A band-filling lower bound for the attractive Hubbard model on the square tube at n = 1/4

Spin-½ electrons move on an infinite one-dimensional lattice with sites A, B, C and D in each cell. Each cell's bonds, with the far end's cell offset in brackets, are of two types:
  α (legs): A–A(1), B–B(1), C–C(1), D–D(1), with t = 1
  β (rungs): A–B, A–D, B–C, C–D, with t = 2
Each site has four bonds.

  H = −Σ_bonds t T_ij + Σ_sites U d_i,

with T_ij = Σ_σ (c†_iσ c_jσ + h.c.), n_i = n_i↑ + n_i↓ and d_i = n_i↑ n_i↓. Here U = −8. There are n = 1/4 electrons per site, or 1 per cell, and e is the ground-state energy per site. How well does Pauli's principle for the Hubbard operators bound e?

Bounds are rounded outwards (lower ones down, upper ones up), and a tiny safety margin can shift even round values. Gaps and percentages come from the printed numbers.

All sites are equivalent, so a ground state averaged over lattice symmetries and spin rotations has ⟨n_iσ⟩ = 1/8. Split c_σ into ξ_σ = c_σ(1 − n_−σ) and η_σ = c_σ n_−σ. Their mean anticommutators are 7/8 and 1/8, with no cross term. On a site Σ_σ η†η = 2d and ξ†η = 0, so for any μ and λ, H − μN is a quadratic form in (ξ, η). Each level ε of the hopping matrix gives it the block [[ε − μ, ε − λ], [ε − λ, ε − μ − 4]]. Since 0 ≤ A†A ≤ {A, A†} for any sum A of these operators, the matching block of occupations lies between 0 and diag(7/8, 1/8). Its least energy f is the sum of the negative eigenvalues of that diagonal matrix times the form's block. They solve E² − τE + D = 0, with τ the product's trace and D its determinant. With both spins,
  e ≥ 0.25μ + 2 avg f(ε),
where avg is the mean over the levels.

At wave number k the levels solve ε⁴ + (8 cos k)ε³ − (4 − 12 cos 2k)ε² − (40 cos k − 8 cos 3k)ε − 26 − 24 cos 2k + 2 cos 4k = 0. Let w sum the products of t over the walks of j steps from A to each site. By j:
    1: 2 on B, D; 1 on A(−1), A(1). Σw² = 10.
    2: 10 on A; 8 on C; 4 on B(−1), D(−1), B(1), D(1); 1 on A(−2), A(2). Σw² = 230.
    3: 44 on B, D; 27 on A(−1), A(1); 24 on C(−1), C(1); 6 on B(−2), D(−2), B(2), D(2); 1 on A(−3), A(3). Σw² = 6628.
    4: 230 on A; 224 on C; 152 on B(−1), D(−1), B(1), D(1); 52 on A(−2), A(2); 48 on C(−2), C(2); 8 on B(−3), D(−3), B(3), D(3); 1 on A(−4), A(4). Σw² = 205766.
    5: 1212 on B, D; 890 on A(−1), A(1); 880 on C(−1), C(1); 360 on B(−2), D(−2), B(2), D(2); 85 on A(−3), A(3); 80 on C(−3), C(3); 10 on B(−4), D(−4), B(4), D(4); 1 on A(−5), A(5). Σw² = 6616940.
    6: 6628 on A; 6608 on C; 5112 on 4 sites; 2415 on A(−2), A(2); 2400 on C(−2), C(2); 700 on 4 sites; 126 on A(−4), A(4); 120 on C(−4), C(4); 12 on 4 sites; 1 on A(−6), A(6). Σw² = 217331804.
The moment M_j = avg ε^j is (−1)^j w at the start, and M_2j = Σw². So M_2 = 10, M_4 = 230, M_6 = 6628 and M_8 = 205766, and odd ones vanish.

A site's |t| add up to 6, so x = ε/6 lies in [−1, 1], and any polynomial p(x) ≤ f there gives a bound. It suffices that p ≤ 0, p ≤ τ and p² − τp + D ≥ 0, which exact root isolation confirms. The mean of x^j is M_j/6^j, shown rounded where it is long.
  μ = −6.5, λ = −4.1: τ = ε + 6, D = 0.0875ε − 0.06125, p = −0.469x² + 0.26x − 0.037, and −1.625 + 2(−0.037 − 0.469 × 5/18) gives e ≥ −1.9596.
  μ = −5.3, λ = −2.5: τ = ε + 4.8, D = 0.175ε + 0.07, p = −0.485x⁴ + 0.805x³ − 0.407x² + 0.061x − 0.004, and −1.325 + 2(−0.004 − 0.407 × 5/18 − 0.485 × 115/648) gives e ≥ −1.7313.
  μ = −5.3, λ = −2.9: τ = ε + 4.8, D = 0.0875ε − 0.16625, p = −0.125x⁶ + 0.506x⁵ − 0.514x⁴ + 0.2x³ − 0.176x² + 0.145x − 0.037, and −1.325 + 2(−0.037 − 0.176 × 5/18 − 0.514 × 115/648 − 0.125 × 0.14206) gives e ≥ −1.7148.
For the last, with each entry rounded from its exact value:
ε | τ | D | roots | f | p
−6 | −1.200 | −0.691 | −1.625, 0.425 | −1.625 | −1.703
−4.5 | 0.300 | −0.560 | −0.613, 0.913 | −0.613 | −0.634
−3 | 1.800 | −0.429 | −0.213, 2.013 | −0.213 | −0.228
−1.5 | 3.300 | −0.298 | −0.088, 3.388 | −0.088 | −0.090
0 | 4.800 | −0.166 | −0.034, 4.834 | −0.034 | −0.037
1.5 | 6.300 | −0.035 | −0.006, 6.306 | −0.006 | −0.010
3 | 7.800 | 0.096 | 0.012, 7.788 | 0 | −0.002
4.5 | 9.300 | 0.228 | 0.025, 9.275 | 0 | −0.008
6 | 10.800 | 0.359 | 0.033, 10.767 | 0 | −0.001

Upper bounds come from trial states. Uncorrelated sites, filled at random so as to minimize just the on-site terms, have energy −1. A BCS state (on-site pair amplitudes up to 0.22) gives e ≤ −1.5335. Matrix-product states of bond dimension 16, 40 and 100 give e ≤ −1.5859, −1.5923 and −1.5933. A gap is the distance from a lower bound to −1.5933, relative to the energy −1 + 1.5933 = 0.5933 gained over the uncorrelated sites.

Higher degrees use longer walks:
highest degree allowed | μ | λ | lower bound | gap | seconds
2 | −6.5 | −4.1 | −1.9596 | 62% | 0.3
4 | −5.3 | −2.5 | −1.7313 | 23% | 0.2
6 | −5.3 | −2.9 | −1.7148 | 20% | 0.3
8 | −5.12 | −2.64 | −1.6988 | 18% | 0.2
12 | −5.11 | −2.67 | −1.6968 | 17% | 0.4
16 | −5.12 | −2.66 | −1.6966 | 17% | 0.4
24 | −5.11 | −2.66 | −1.6962 | 17% | 0.8

Bounding the two parts of H separately gives −1.3224 for the free band (at degree 24) and −1 for the on-site term, or −2.3224 together, a gap of 123%. The table's last row closes 86% of that. With λ = μ, so that no multiple of ξ†η = 0 is added to H − μ Σ c†c, degree 24 gives −2.2260 in place of −1.6962.

Anderson's bound instead spreads one cell of H − μN over equivalent terms of an operator h on the sites A0 A1 B1 C1 D1 A2, numbered from 1, and takes its lowest level over all particle numbers. Sites are named by position, so B1 is site B of cell 1. The best weights, at μ = −7.15, round to
  h = −4(T_12 + T_26)/2 − 6.58(T_23 + T_25)/2 − 1.42(T_34 + T_45)/2 − 3.43(d_1 + d_6)/2 − 17.95 d_2 − 9.94(d_3 + d_5)/2 − 0.68 d_4 + 3.72(n_1 + n_6)/2 + 14.51 n_2 + 9.27(n_3 + n_5)/2 + 1.1 n_4.
With 0, 1, 2, … electrons the lowest levels are about 0.000, 0.46, 0.001, 0.90, 1.28, 2.67, 3.05, 5.33, 6.32, 9.10, 10.02, 21.21, 25.20. The proved minimum gives e ≥ [−0.0001 − 7.15]/4 ≥ −1.7876. A separate certificate, not shown, has less rounded coefficients, and its own minimum over all particle numbers gives −1.7874.
Below, U varies, and new upper bounds are from mean-field states.
U | separate parts | degree 24 | cluster | upper bound
−2 | −1.5724 | −1.3699 | −1.5474 | −1.3495
−4 | −1.8224 | −1.4513 | −1.6086 | −1.3811
−8 | −2.3224 | −1.6962 | −1.7874 | −1.5933
−16 | −3.3224 | −2.4108 | −2.4097 | −2.2735
−32 | −5.3224 | −4.1992 | −4.1828 | −4.1366
The cluster beats the degree-24 bound at U = −16 and −32.

Result: −1.6962 ≤ e ≤ −1.5933, a gap of 17%. The lower bound comes from band filling at degree 24, by a separate certificate that is not shown. The best mean-field energy found, −1.5335, is too high by 0.0598 to 0.1627.